Classical spins with Kitaev and single-ion terms on the honeycomb lattice, with J₁, K₁ and A

The infinite honeycomb lattice consists of the integer points (x, y) with x − y not divisible by 3, with metric R² = x² + xy + y². Each site has a classical unit vector S in three dimensions, and each pair of class 1 has the energy J₁ S·S′ + K₁ S_γS′_γ. For the separation (x, y) from S to S′, n is the shortest integer vector along (x + y, −x, −y), and γ is the axis on which n vanishes. Each site adds A(S_x + S_y + S_z)².

class | R² | example | pairs per site
1 | 1 | (1,0) to (0,1) | 3/2

Bound the ground-state energy per site, E₀, for (J₁, K₁, A) = (2, −3, 2), (−5, −3, −3), (3, −6, 1) and (−4, 5, 2).

Decimal bounds are rounded outwards (lower ones down, upper ones up). Gaps come from the printed bounds.

The Luttinger–Tisza method relaxes |S| = 1 on every site to ⟨|S|²⟩ = 1 on average. The energy is then a quadratic form in Fourier modes, so E₀ ≥ min λ(k), where λ is the lowest eigenvalue of Λ = ½ Σ M e^(ik·r), summed over the separations r from one sublattice to another, with M the matrix of a bond S·MS′ (and twice the single-ion matrix at r = 0). Here k·r = ux + vy, and the sublattices are those of (0,1) and (1,0). The nonzero upper entries are
Λ(1x,1x) = Λ(1x,1y) = Λ(1x,1z) = Λ(1y,1y) = Λ(1y,1z) = Λ(1z,1z) = Λ(2x,2x) = Λ(2x,2y) = Λ(2x,2z) = Λ(2y,2y) = Λ(2y,2z) = Λ(2z,2z) = A
Λ(1x,2x) = (1/2)J₁(e^(i(u−v)) + e^(iv) + e^(−iu)) + (1/2)K₁ e^(i(u−v))
Λ(1y,2y) = (1/2)J₁(e^(i(u−v)) + e^(iv) + e^(−iu)) + (1/2)K₁ e^(iv)
Λ(1z,2z) = (1/2)J₁(e^(i(u−v)) + e^(iv) + e^(−iu)) + (1/2)K₁ e^(−iu)

Symmetric points of the zone, with some exact eigenvalues, are:
k₁ = (0°, 0°): (−3J₁ − K₁)/2 (×2), (3J₁ + K₁)/2 (×2), (6A − 3J₁ − K₁)/2, (3J₁ + K₁ + 6A)/2
k₂ = (120°, 0°): −K₁/2, K₁/2, and four more
k₃ = (120°, 60°): (−J₁ − K₁)/2, (J₁ + K₁)/2, and four more

For (2, −3, 2), the largest singular value of M is 2 in class 1, and the single-ion term is at least 0, so term by term E₀ ≥ −(3/2)·2 = −3.
In floating point, λ = −3/2, −3/2, −1.7749 at the symmetric points. The least found is −1.7749, at k₃. A grid of N steps along each reciprocal period misses at most B(2π/N)²/8, where B sums bounds on Λ's second derivatives in those phases. With B = 11/9, the grids N = 8, 64, 8192 (refined only where needed, in interval arithmetic) each have the least λ = −1.7749, and so prove E₀ ≥ −1.870, −1.7764, −1.7750, in 0.2 s.
Collinear spins with periods (1,1), (3,−3), pointing along [1823,−581,−581] at (1,0), (0,1); [−1823,581,581] at (2,0), (0,2), have energies per site, coupling by coupling, of (−1, −0.99346, 0.21855) and E ≤ −1.7749. So −1.7750 ≤ E₀ ≤ −1.7749. Relative to the size of the upper bound, the gaps were 69% (terms) and 0.0056% (Luttinger–Tisza, all from the grid and rounding).

For (−5, −3, −3), the largest singular value of M is 8 in class 1, and the single-ion term is at least −9, so term by term E₀ ≥ −(3/2)·8 − 9 = −21.
Here λ = −18, −9.2434, −12.1962 at the symmetric points. The least found is −18, at k₁. With B = 14/3, the grids N = 8, 64, 8192 each have the least λ = −18, and so prove E₀ ≥ −18.36, −18.0057, −18.0001.
Parallel spins along (1,1,1) have energies (−15/2, −3/2, −9) and E = −18. So −18.0001 ≤ E₀ ≤ −18. The gaps were 17% (terms) and 0.00056% (Luttinger–Tisza, all from the grid and rounding).

For (3, −6, 1), the largest singular value of M is 3 in class 1, and the single-ion term is at least 0, so term by term E₀ ≥ −(3/2)·3 = −9/2.
Here λ = −3/2, −3, −3.7749 at the symmetric points. The least found is −3.7749, at k₃. With B = 2, the grids N = 8, 64, 8192 each have the least λ = −3.7749, and so prove E₀ ≥ −3.93, −3.7774, −3.7750.
Collinear spins with periods (1,1), (3,−3), pointing along [1963,−270,−270] at (1,0), (0,1); [−1963,270,270] at (2,0), (0,2), have energies (−3/2, −2.78125, 0.50634) and E ≤ −3.7749. So −3.7750 ≤ E₀ ≤ −3.7749. The gaps were 19% (terms) and 0.0026% (Luttinger–Tisza, all from the grid and rounding).

For (−4, 5, 2), the largest singular value of M is 4 in class 1, and the single-ion term is at least 0, so term by term E₀ ≥ −(3/2)·4 = −6.
Here λ = −7/2, −5/2, −7/2 at the symmetric points. The least found is −7/2, at k₁ and k₃. With B = 7/3, the grids N = 8, 64, 8192 each have the least λ = −7/2, and so prove E₀ ≥ −3.68, −3.5029, −3.5001, in 0.2 s.
Parallel spins along (1,−1,0) have energies (−6, 5/2, 0) and E = −7/2. So −3.5001 ≤ E₀ ≤ −7/2. The gaps were 71% (terms) and 0.0029% (Luttinger–Tisza, all from the grid and rounding).